Stability against breakup of charges (+3, −1, −2, −2, +2) of masses (3, 3, 3, 3, 1)

Five point charges move in continuous three-dimensional space, with H = Σ pᵢ²/2mᵢ + Σᵢ<ⱼ qᵢqⱼ/rᵢⱼ and ħ = 1. Particles 1 to 5 have charges +3, −1, −2, −2, +2 and masses 3, 3, 3, 3, 1. E is the bottom of the spectrum, at zero total momentum, with identical particles symmetric in space. Labels such as 12 name groups of particles. Is there a bound state, and by how much?

All bounds are rounded outwards (lower ones down, upper ones up), with T rounded up. Percentages come from the printed numbers and, except the first trial function's, are rounded down.

By the HVZ theorem the continuum starts at the lowest breakup into two fragments. A trial energy proves binding only against lower bounds on those. A fragment with no attraction counts as 0, and a pair with attraction −g/r and ν = 1/mᵢ + 1/mⱼ has −g²/(2ν). Triples are bounded below by a verified local energy (Barta) or by their pairs, and quadruples by a splitting into triples. Upper bounds come from Gaussians or from their own breakups. Rounded outwards:
12: g = 3, ν = 2/3, energy −6.75
13, 14: g = 6, ν = 2/3, energy −27
25: g = 2, ν = 4/3, energy −1.5
35, 45: g = 4, ν = 4/3, energy −6
123, 124: [−28.237, −28.171], at least 4.3% below its pair 13
125: [−6.767, −6.750], not shown to be below its pair 12
134: [−35.352, −35.272], at least 30% below its pair 13
135, 145: [−27.040, −27.000], not shown to be below its pair 13
235, 245: [−6.012, −6.000], not shown to be below its pair 35
345: [−6.433, −6.404], at least 6.7% below its pair 35
1234: [−35.740, −35.272]
1235, 1245: [−28.839, −28.500]
1345: [−39.307, −37.325]
2345: [−7.061, −6.404]

The breakups, up to symmetry, are:
fragments | their charges | energy
1345 + 2 | +1, −1 | [−39.307, −37.325]
134 + 25 | −1, +1 | [−36.852, −36.772]
1234 + 5 | −2, +2 | [−35.740, −35.272]
123 + 45 | 0, 0 | [−34.237, −34.171]
235 + 14 | −1, +1 | [−33.012, −33.000]
1235 + 4 | +2, −2 | [−28.839, −28.500]
135 + 24 | +3, −3 | [−27.040, −27.000]
345 + 12 | −2, +2 | [−13.183, −13.154]
125 + 34 | +4, −4 | [−6.767, −6.750]
2345 + 1 | −3, +3 | [−7.061, −6.404]
234 + 15 | −5, +5 | 0
The lowest is 1345 + 2. If the lowest breakup has oppositely charged fragments, their 1/r tail binds them. So it's enough to get below the breakups whose fragments aren't oppositely charged, which lie at or above −34.237 (123 + 45). The fragments 1345 + 2 already do, so the system is bound whatever a trial function gives.

A first trial function is exp(−Σ aᵢⱼrᵢⱼ²), with a₁₂ = 0.21, a₁₃ = a₁₄ = 13, a₂₅ = 0.33, a₃₅ = a₄₅ = 0.35 and the rest zero. Its kinetic energy is (3/2)Σaν ≈ (3/2)(0.21 × 2/3 + 2 × 13 × 2/3 + 0.33 × 4/3 + 2 × 0.35 × 4/3) ≈ 28.3. Each ⟨1/r⟩ is √(8/(πΩ)), where Ω is the pair's resistance in a network of conductances aᵢⱼ: Ω₁₂ = 2.313, Ω₁₃ = Ω₁₄ = 0.07575, Ω₁₅ = 1.235, Ω₂₃ = Ω₂₄ = 2.349, Ω₂₅ = 2.039, Ω₃₄ = 0.1498, Ω₃₅ = Ω₄₅ = 1.246. The potential energy is −3 × 1.049 − 12 × 5.798 + 6 × 1.436 + 4 × 1.041 − 2 × 1.118 + 4 × 4.123 − 8 × 1.430 ≈ −57.1. The total, about −28.8, is 27% short of −39.307.

Sums of such Gaussians, symmetrized and with every aᵢⱼ locally optimized as a random search adds terms, under a growing cap on their widths, give in ball arithmetic the upper bounds U. Margins are relative, and rounded down.
Gaussians | U | margin below −39.307 | below −37.325 (no proof) | seconds
1 | −32.7 | −16.9% | −12.4% | 0.03
4 | −36.9 | −6.13% | −1.14% | 0.1
12 | −37.8 | −3.84% | 1.27% | 0.7
35 | −38.109 | −3.05% | 2.10% | 2.2
100 | −38.184 | −2.86% | 2.30% | 6.4
300 | −38.198 | −2.83% | 2.33% | 28

The system is bound, as argued above. But U doesn't get below −39.307, so no least binding energy is proved. A separate splitting of H into triples gives E ≥ −43.40, so the binding energy is at most 6.08.

In the last trial state (⟨1/r⟩ is rounded so as to raise the energy, and ⟨r⟩ is uncertified):
pairs | qᵢqⱼ | ⟨1/r⟩ | ⟨r⟩ | ⟨r⟩ of the pair alone
12 | −3 | 1.3298 | 1.03 | 0.333
13, 14 | −6 | 7.1479 | 0.227 | 0.167
15 | +6 | 1.7864 | 0.766 | –
23, 24 | +2 | 1.2684 | 1.04 | –
25 | −2 | 1.4633 | 1.00 | 1.00
34 | +4 | 4.0509 | 0.324 | –
35, 45 | −4 | 1.9626 | 0.751 | 0.500
Its potential energy is thus V ≤ −76.396, and its kinetic energy is found to be T ≤ 49.598/m₁ + 1.3321/m₂ + 27.741/m₃ + 27.741/m₄ + 2.7291/m₅. For other masses the same state, best dilated, gives E ≤ −V²/(4T). That proves binding if it's below each breakup whose fragments don't have opposite charges, since a 1/r tail binds any that do. For a fragment of three or more, lighter particles keep the lower bound, and ones f times as heavy at worst multiply it by f. For example:
change | T | E ≤ | those breakups ≥ | verdict
m₁ × 0.8 | 42.333 | −34.46 | −34.24 (123 + 45) | bound
m₁ × 1.25 | 34.894 | −41.81 | −41.30 (123 + 45) | bound
m₂ × 0.8 | 38.311 | −38.08 | −34.24 (123 + 45) | bound
m₂ × 1.25 | 38.111 | −38.28 | −41.30 (123 + 45) | undecided
m₃ × 0.8 | 40.512 | −36.01 | −34.24 (123 + 45) | bound
m₃ × 1.25 | 36.351 | −40.13 | −41.30 (123 + 45) | undecided
m₅ × 0.8 | 38.883 | −37.52 | −33.29 (123 + 45) | bound
m₅ × 1.25 | 37.654 | −38.74 | −35.30 (123 + 45) | bound
m₃ and m₄ × 0.8 | 42.824 | −34.07 | −33.89 (123 + 45) | bound
m₃ and m₄ × 1.25 | 34.501 | −42.29 | −41.62 (123 + 45) | bound